Nine spin-polarized electrons in a two-dimensional parabolic dot

N = 9 spin-polarized electrons have H = Σ½(pᵢ² + rᵢ²) + ΣV(rᵢⱼ) on ℝ², in oscillator units, with V = 10/r for each of 36 pair distances r. The ratio of the oscillator length to the effective Bohr radius is thus 10. E is the ground-state energy.

Bounds are rounded outwards (lower ones down, upper ones up), and the constants in the tangent and Onsager bounds in the safe direction. Gaps come from the printed numbers.

Filling shells gives 1 × 1 + 2 × 2 + 3 × 3 + 3 × 4 = 26 for V = 0, of which 25 is internal. Keeping fractions x of the internal kinetic energy and y of the trap leaves 25√(xy).

Tangent: convexity in r² gives 1/r ≥ 3/(2 × 4.6) − r²/(2 × 4.6³). Over 36 pairs that uses 9 × 10/4.6³ ≤ 0.92464 of the trap, so E ≥ 1 + 25√0.07536 + 540/4.6, at least 125.25.

Pairs: give them 0.8 of the kinetic energy and 0.98 of the trap, as 1.6p²/9 + 0.98r²/18 + 10/r each. Its levels are certified to be at least 3.5035 in odd states. So E ≥ 1 + 25√(0.2 × 0.02) + 36 × 3.5035 ≥ 128.70. Giving them everything, as Hall and Post do, yields 128.81, which is better.

Onsager: centre a countercharge 9 on the centre of mass, ρ = 0, with surface density ∝ √(6.15² − ρ²). In the plane its potential is at least 6.75π(1 − ρ²/75.645)/6.15, and its self-energy is 24.3π/6.15. Spreading each electron on a sphere of radius 6.15/√27 costs at most √27/6.15. As field energy is positive, ΣV + 0.911651 × ½Σρᵢ² ≥ 10 × (18.6196 − 7.6042) up to rounding, so E ≥ 1 + 25√0.088349 + 110.1540, at least 118.58.

From above, average the C(4, 3) determinants of least quanta at internal frequency Ω. By relative quanta q, with 1/r in units of √(πΩ/2):
q | pairs | ⟨1/r⟩ | product
1 | 39/2 | 1/2 | 9.750
3 | 51/4 | 3/8 | 4.781
5 | 15/4 | 5/16 | 1.172
The sum is 15.703, so the energy is 1 + 12.5(Ω + 1/Ω) + 196.808√Ω, and Ω = 0.24 gives E ≤ 152.50.

Relative to the shift 152.50 − 26, the gaps are 22% for the tangent, 19% for pairs and 27% for Onsager, so 128.81 ≤ E ≤ 152.50.

For other N:
N | free | tangent point | tangent bound | radius | Onsager | Ω | upper
4 | 8 | 3.6 | 28.64 | 4.95 | 22.00 | 0.31 | 33.44
8 | 22 | 4.45 | 101.75 | 5.95 | 94.00 | 0.25 | 123.25
10 | 30 | 4.75 | 150.60 | 6.35 | 145.56 | 0.23 | 184.08
18 | 73 | 5.75 | 416.73 | 7.65 | 443.37 | 0.2 | 524.73